20 spin-½ electrons on Haldane's sphere at 2l = 13 with V₀ and V₁ repulsion, total spin 0

N = 20 spin-½ electrons share the 14 orbitals of one Landau level on a sphere, a finite shell with l = 13/2. That is one flux quantum below the value 2l = (3/4) N − 1 of the singlet ν = 4/3 state. With n_m the number of pairs of angular momentum 2l − m (spin triplets for odd m, singlets otherwise), and Haldane's pseudopotentials V_m as coefficients,
H = n₀ + 0.75 n₁.
Bound the lowest energy E with total spin S = 0.

Bounds are rounded outwards (lower ones down, upper ones up), and the certificate's constant down. Gaps come from the printed numbers.

The 14 numbers n_m ≥ 0 sum to 190, of which S(S + 1)/2 + 3N(N − 2)/8 = 135 are triplets. Spread evenly over the pair states they give 41.96, the mean energy of all 273,273 states with S = S_z = 0. The best S = 0 vector in 39,131 occupation states (20 s) gives E ≤ 37.51. Gaps to the upper bound are given as shares of the 4.45 gained below that mean.

Minimizing ⟨H⟩ over mean n_m, under conditions that every state obeys, bounds E from below. The rank-k density multipole has the square G_k = 20 + 2 Σ R_k(m) n_m ≥ 0, where the 6j symbol in R_k(m) = 14(−1)^m{13/2 13/2 13−m; 13/2 13/2 k} makes it a polynomial in x = (13 − m)(14 − m)/97.5 − 1: R₁ = x, R₂ = (195 x² + 2 x − 65)/128. The spin density gives G′_k = 60 + 2 (Σ_triplet − 3 Σ_singlet) R_k n_m ≥ 0. The eight holes form h_m = n_m − (3/7) w_m ≥ 0 pairs in a channel of w_m states, so n₀ ≥ 81/7, n₁ ≥ 225/7, n₂ ≥ 69/7 and so on.
The G_k with k ≤ 1 leave the bound at the trivial 0.
With G₁ and G₂ alone, the minimum 6.51 has n₀ = 554/85, n₂ ≈ 48.48, n₃ ≈ 90.58 and n₁₃ ≈ 44.42, where R₂ ≈ 0.650, −0.312, −0.481, 1.000 and G₁ = G₂ = 0.
With G₁, …, G₃ alone, the minimum 21.84 has n₀ ≈ 21.84, n₂ ≈ 33.16, n₃ ≈ 65.13, n₇ ≈ 28.92 and n₉ ≈ 40.95, where R₃ ≈ 0.421, −0.450, −0.221, 0.411, −0.043 and G₁ = G₂ = G₃ = 0.
With G₁, …, G₈ alone, the minimum 22.11 has n₀ ≈ 22.12, n₂ ≈ 32.88, n₃ ≈ 62.89, n₅ ≈ 6.56, n₇ ≈ 21.94 and n₉ ≈ 43.60, where R₇ ≈ 0.015, 0.320, −0.353, 0.336, −0.295, 0.128 and G₁ = G₂ = G₃ = G₇ = 0.
With G₁, …, G₁₀ alone, the minimum 23.70 has n₀ ≈ 19.25, n₁ ≈ 5.93, n₂ ≈ 35.75, n₃ ≈ 53.44, n₅ ≈ 6.70, n₇ ≈ 32.33, n₉ ≈ 33.13 and n₁₁ ≈ 3.47, where R₉ ≈ 0.001, −0.011, 0.063, −0.197, −0.306, 0.354, −0.387, 0.500 and G₁ = G₂ = G₃ = G₇ = G₈ = G₉ = 0.
Each row gives the bound, and the multipole that its minimum violates most (relative to its constant term), both from unrounded n_m.
conditions | E ≥ | gap | worst multipole | time
G_k, k ≤ 1 | 0.00 | 843% | G₂ = −156 | <1 ms
G_k, k ≤ 2 | 6.51 | 697% | G₃ = −147 | 1 ms
G_k, k ≤ 3 | 21.84 | 352% | G′₁ = −205 | 2 ms
G_k, k ≤ 4 | 21.84 | 352% | G′₁ = −205 | 2 ms
G_k, k ≤ 5 | 21.84 | 352% | G′₁ = −205 | 3 ms
G_k, k ≤ 6 | 21.84 | 352% | G′₁ = −205 | 3 ms
G_k, k ≤ 8 | 22.11 | 346% | G′₁ = −206 | 5 ms
G_k, k ≤ 10 | 23.70 | 310% | G′₁ = −195 | 5 ms
G_k, k ≤ 12 | 26.04 | 258% | G′₁ = −186 | 6 ms
G_k, k ≤ 13 | 28.01 | 213% | G′₁ = −99 | 5 ms
all G_k, G′_k | 33.44 | 91% | all ≥ 0 | 10 ms
+ holes | 35.67 | 41% | all ≥ 0 | 30 ms

A rounded certificate for the full linear program subtracts
h₀ + 0.75 h₁
from H, leaving the constant 35.67857 and pair energies ≥ 0.00000. So E ≥ 0 + 35.67857 ≥ 35.67. The best trial state's excess of 1.84 over that sits, by unrounded values, in h₁ (67%) and h₀ (33%).

For cubic O, O†O + OO† has no three-body part, so it constrains the n_m too. Its positivity for O = a†a†a† (T1: 34 blocks up to 5×5, 80 ms) leaves the bound as it is. Adding O = a†a†a (T2: 39 blocks up to 14×14, 0.2 s) gives 36.48 (gap 23%). In all, 36.48 ≤ E ≤ 37.51, with the lower bound from the run with T2, whose own certificate isn't printed.

The mean n_m for m ≤ 9 at each optimum, and the structure factor from all the unrounded n_m (uncertified):
m | x | spread evenly | linear program | + T1, T2 | best trial
0 | 0.87 | 14.14 | 11.57 | 12.38 | 12.18
1 | 0.60 | 37.09 | 32.14 | 32.14 | 33.76
2 | 0.35 | 12.05 | 18.50 | 15.91 | 15.42
3 | 0.13 | 31.15 | 34.67 | 34.79 | 32.40
4 | −0.08 | 9.95 | 8.14 | 9.12 | 9.53
5 | −0.26 | 25.22 | 21.86 | 24.47 | 25.56
6 | −0.43 | 7.86 | 6.84 | 6.45 | 6.99
7 | −0.57 | 19.29 | 22.14 | 20.21 | 20.53
8 | −0.69 | 5.76 | 4.71 | 5.74 | 5.47
9 | −0.79 | 13.35 | 16.47 | 14.88 | 13.86
G_k/20 for k = 1, …, 12, linear program: 0, 0.03, 0, 0.22, 1.07, 0.73, 0.31, 0.31, 0.30, 0.49, 0.24, 0.02.
+ T1, T2: 0.00, 0.04, 0.14, 0.45, 0.91, 0.51, 0.36, 0.30, 0.28, 0.31, 0.27, 0.21.
Best trial: 0.02, 0.07, 0.19, 0.40, 0.60, 0.54, 0.41, 0.36, 0.34, 0.29, 0.24, 0.24.

The same conditions, spin by spin:
S | E ≥ | E ≤
0 | 36.48 | 37.51
1 | 36.58 | 37.60
2 | 36.84 | 37.85
3 | 37.43 | 38.46
4 | 38.52 | 39.13
The ground state must have S ≤ 3. A Zeeman term −B S_z forces S = 4 when B > 1.70, and can't when 0 ≤ B < 0.33.